Band gap of a local-pseudopotential model of AlAs in the zincblende structure

The lattice is face-centred cubic (F4̄3m), with a = 5.66 Å. In conventional axes, a primitive cell has Al at (0, 0, 0), and As at (1/4, 1/4, 1/4). Reciprocal vectors G = (h, j, l) have integer entries that are all even or all odd, and a position τ has phase G·τ = 2π(hτ₁ + jτ₂ + lτ₃).

In eV, an electron has H = 4.7 |k + G|² + V, where |G|² = h² + j² + l², with no spin–orbit coupling and no cutoff on G. V(G) is the mean of w exp(−iG·τ) over the two atoms' positions τ. The model's form factors w vanish except at these G and their images under symmetry:

G | G² | w of Al | w of As
(1, 1, 1) | 3 | −2.04 | −3.95
(2, 0, 0) | 4 | −1.26 | −2.89
(2, 2, 0) | 8 | 0.49 | 0.21
(3, 1, 1) | 11 | 0.82 | 1.09

The lowest four bands Eₙ(k) are filled. Bound the gap Δ = min E₅(k) − max E₄(k) over the whole zone.

Bounds on V, |k| and the bands are rounded outwards (lower ones down, upper ones up), and scaled squared distances up. Unless stated otherwise, percentages and bounds on Δ come from the printed numbers.

Each species' structure factor gives the Fourier coefficients:

G | count | Σ exp(−iG·τ), Al | Σ exp(−iG·τ), As | V(G)
(1, 1, 1) | 8 | 1 | i | −1.02 − 1.975i
(2, 0, 0) | 6 | 1 | −1 | 0.815
(2, 2, 0) | 12 | 1 | 1 | 0.35
(3, 1, 1) | 24 | 1 | −i | 0.41 − 0.545i

With their counts, the sizes add up to about 43.2, and subdividing the cell proves V ≥ −17.4. Symmetry and time reversal leave 1/48 of the zone, a polyhedron with corners Γ = (0, 0, 0), L = (1/2, 1/2, 1/2), X = (1, 0, 0), U = (1, 1/4, 1/4), K = (3/4, 3/4, 0) and W = (1, 1/2, 0). There |k| ≤ 1.119, so beyond a cutoff H ≥ d(G) = 4.7(|G| − 1.119)² − 17.4. Once every d exceeds 14, the Ritz matrix minus Σ V|G⟩⟨G|V/(d − 14) over omitted waves (Schur) is a lower matrix, whose levels below 14 eV are lower bounds. Where a coarse search puts the edges, the two matrices give:

waves | next G² | least d | E₄ at Γ | E₅ at X
27 | 11 | 5 | ≤ 8.80, no lower bound | ≤ 11.04, no lower bound
59 | 16 | 22 | [8.23, 8.55] | [10.14, 10.62]
137 | 27 | 61 | [8.444, 8.466] | [10.489, 10.507]
283 | 43 | 122 | [8.456789, 8.456866] | [10.49716, 10.49735]

With 283 waves, the main points of the zone have these levels.

k | levels for V = 0 | lower bands, roughly | E₄ | E₅
Γ | 0, 14.10 (×8) | −3.2, 8.5, 8.5 | [8.45, 8.46] | [11.51, 11.52]
L | 3.53 (×2), 12.93 (×6) | −1.6, 2.8, 7.6 | [7.56, 7.57] | [10.98, 10.99]
X | 4.70 (×2), 9.40 (×4) | −1.0, 2.7, 6.2 | [6.23, 6.24] | [10.49, 10.50]
W | 5.88 (×4), 15.28 (×4) | −0.9, 3.0, 5.3 | [5.64, 5.65] | [13.33, 13.34]
U | 5.29 (×3), 9.99 (×2) | −1.0, 3.0, 5.1 | [6.60, 6.61] | [11.09, 11.10]

In between, H(k) − 4.7|k|² is affine in k. So on a tetrahedron, the top Ritz value in the centre's four valence states is convex, and its corner values bound E₄ from above. For E₅, add to the lower matrix a large multiple of the projector on the centre's four lowest states. That has rank four, so the least eigenvalue μ is still at most E₅. For any point c, μ − 4.7|k − c|² is concave in k, so its least value at the corners bounds the whole cell. With rounded entries, twelve tetrahedra give E₅ ≥ 9.76:

corners (worst 6 cells) | μ there | c | 4.7 × squared distance to c | least difference
(1/2, 1/4, 0), X, U, W | 12.14, 9.76, 10.65, 13.16 | X | 1.47, 0, 0.59, 1.18 | 9.76
(1/2, 1/4, 0), L, U, W | 12.10, 9.98, 10.60, 12.86 | (0.66, 0.42, 0.42) | 1.09, 0.19, 0.82, 1.41 | 9.78
(1/2, 1/4, 0), L, K, W | 12.13, 9.98, 10.68, 12.82 | (0.58, 0.58, 0.35) | 1.12, 0.17, 0.85, 1.44 | 9.81
(1/2, 1/8, 1/8), X, U, (1/2, 1/4, 0) | 11.57, 9.90, 10.89, 12.03 | X | 1.33, 0, 0.59, 1.47 | 9.90
(1/2, 1/8, 1/8), L, U, (1/2, 1/4, 0) | 11.59, 10.13, 10.69, 11.99 | (0.67, 0.41, 0.41) | 0.90, 0.22, 0.76, 1.05 | 9.91
(1/2, 0, 0), X, (1/2, 1/8, 1/8), (1/2, 1/4, 0) | 11.09, 9.94, 11.59, 12.04 | (0.99, 0, 0) | 1.13, 0.01, 1.28, 1.43 | 9.93

Conversely, E₄ ≥ 8.456789 at Γ and E₅ ≤ 10.4971 at (15/16, 0, 0), found by the bisection below, so Δ ≤ 2.040311. The slack is the distance to that, as a share of its size. Now bisect the worst cell repeatedly, each half keeping its parent's bound if that is better. Here the corner values and distances aren't rounded.

tetrahedra | max E₄ ≤ | min E₅ ≥ | Δ ≥ | slack | time
3 + 3 | 12.48 | 8.96 | −3.52 | 273% | 0.9 s
12 + 12 | 9.95 | 9.76 | −0.19 | 109% | 4.2 s
50 + 50 | 8.60 | 10.38 | 1.78 | 13% | 17 s
200 + 200 | 8.4589 | 10.4950 | 2.0361 | 0.21% | 73 s

So 2.0361 ≤ Δ ≤ 2.040311 eV in this model. Before rounding, the cutoff's uncertainty in the two levels behind the upper bound makes up 6.9% of this interval. Discarding the cells whose bounds rule them out puts the maximum within 0.28 of Γ, up to symmetry. The direct gap at Γ is at least 11.5189 − 8.456866 = 3.062034.

Measured from E₄ at Γ, band 5 at three of these points depends on the form factors as follows.

w set to 0 at | L | X | U
no shell | [2.52, 2.54] | [2.03, 2.05] | [2.63, 2.65]
G² = 3 | [−0.50, −0.49] | [−3.84, −3.83] | [−2.83, −2.82]
G² = 4 | [1.65, 1.66] | [0.75, 0.76] | [1.88, 1.89]
G² = 8 | [1.99, 2.00] | [1.89, 1.90] | [2.48, 2.49]
G² = 11 | [0.34, 0.35] | [0.36, 0.37] | [1.06, 1.07]